Bottom of the lowest band, from local energies, in a square lattice with plane group p4mm

A particle in the infinite continuum has H = −∇² + V, where

V = −0.8 C₁ − 0.3 C₂
C₁ = cos 2x cos y + cos x cos 2y
C₂ = cos 3x + cos 3y

Lengths are in units of a/2π and energies of (2πħ/a)²/2m, for a square of side a. Reciprocal vectors G = (h, j) have integer entries, and |G|² = h² + j². Bound the least energy E₀, which is measured from V's mean.

Bounds are rounded outwards (lower ones down, upper ones up). Percentages come from the printed numbers.

Term by term, V ≥ v = −(0.8×2 + 0.3×2) = −2.2. To improve on E₀ ≥ −2.2, write H = (∇ + ∇S)†·(∇ + ∇S) + ε, with S real and periodic. Here ε = V + ∇²S − |∇S|² is the local energy of exp(−S). The first term is nonnegative and annihilates exp(−S), so min ε ≤ E₀ ≤ max ε (Barta).

Build S from C₁ and C₂. Each symmetrized wave C below has −∇²C = tC, so its coefficient in ∇Cᵢ·∇Cⱼ is that in CᵢCⱼ times (tᵢ + tⱼ − t)/2.

wave | t | size at most
C₁ | 5 | 2
C₂ | 9 | 2
C₃ = cos x cos y | 2 | 1
C₄ = cos 2x + cos 2y | 4 | 2
C₅ = cos 2x cos 2y | 8 | 1
C₆ = cos 3x cos y + cos x cos 3y | 10 | 2
C₇ = cos 4x + cos 4y | 16 | 2
C₈ = cos 3x cos 3y | 18 | 1
C₉ = cos 4x cos 2y + cos 2x cos 4y | 20 | 2
C₁₀ = cos 5x cos y + cos x cos 5y | 26 | 2
C₁₁ = cos 6x + cos 6y | 36 | 2

C₁² = 1/2 + (1/2) C₃ + (1/4) C₄ + (1/2) C₆ + (1/4) C₇ + (1/2) C₈ + (1/4) C₉, so |∇C₁|² = 5/2 + 2 C₃ + (3/4) C₄ − (3/4) C₇ − 2 C₈ − (5/4) C₉
C₁C₂ = C₃ + C₅ + (1/2) C₉ + (1/2) C₁₀, so ∇C₁·∇C₂ = 6 C₃ + 3 C₅ − (3/2) C₉ − 3 C₁₀
C₂² = 1 + 2 C₈ + (1/2) C₁₁, so |∇C₂|² = 9 − (9/2) C₁₁

For S = s₁C₁ + s₂C₂, ε has mean −2.5 s₁² − 9 s₂², and its terms include C₁ times −0.8 − 5 s₁ and C₂ times −0.3 − 9 s₂.

The coefficients −0.16 and −1/30 would make ∇²S cancel V. Tuned for a term-by-term estimate, S = −0.16 C₁ − 0.033 C₂ gives
ε = −0.073801 − 0.003 C₂ − 0.11456 C₃ − 0.0192 C₄ − 0.03168 C₅ + 0.0192 C₇ + 0.0512 C₈ + 0.04784 C₉ + 0.03168 C₁₀ + 0.0049005 C₁₁.
The waves add up to at most 0.44909 in size, so E₀ ≥ −0.5229.

Tuned for the true minimum, S = −0.16 C₁ − 0.028 C₂ gives
ε = −0.071056 − 0.048 C₂ − 0.10496 C₃ − 0.0192 C₄ − 0.02688 C₅ + 0.0192 C₇ + 0.0512 C₈ + 0.04544 C₉ + 0.02688 C₁₀ + 0.003528 C₁₁.
Subdivision proves −0.2825 ≤ ε ≤ 0.097 everywhere.

Since min ε is concave in S, it can be maximized numerically, and then proved by subdivision. The listed waves join S in order of their terms' sizes in the last ε above. The shortfall is measured from the upper end of −0.0768917 ≤ E₀ ≤ −0.0768916, which Ritz's method and a Schur complement give in 487 fully symmetric functions (the ground state is positive, so it has that symmetry).

waves in S | rounded coefficients of C₁, C₂ | E₀ ≥ | relative shortfall | time
C₁ and C₂ | −0.16, −0.028 | −0.2739 | 256% | 34 ms
+ C₃, C₉ | −0.17, −0.027 | −0.1825 | 137% | 80 ms
+ C₄, C₈, C₁₀ | −0.16, −0.030 | −0.1327 | 73% | 0.1 s
+ C₅, C₆, C₇, C₁₁ | −0.16, −0.033 | −0.1052 | 37% | 0.1 s
+ 11 more from the previous row's ε | −0.16, −0.032 | −0.0795 | 3.4% | 0.4 s
+ 22 more from the previous row's ε | −0.16, −0.032 | −0.076974 | 0.11% | 1.8 s

Add one wave to C₁ and C₂ and optimize again, for six of the nine others. C₃ with a rounded coefficient of −0.091 gives E₀ ≥ −0.1982 (removing 38% of the shortfall), C₄ with −0.012 gives −0.2380 (18%), C₇ with 0.0038 gives −0.2555 (9.3%), C₉ with 0.0047 gives −0.2326 (21%) and C₁₀ with 0.0010 gives −0.2571 (8.5%). C₈ removes little or nothing.

Second-order perturbation theory gives −0.8²×(1/2)/5 − 0.3²×1/9 ≈ −0.07400, which is provably too high, by about 3.8% of |E₀|.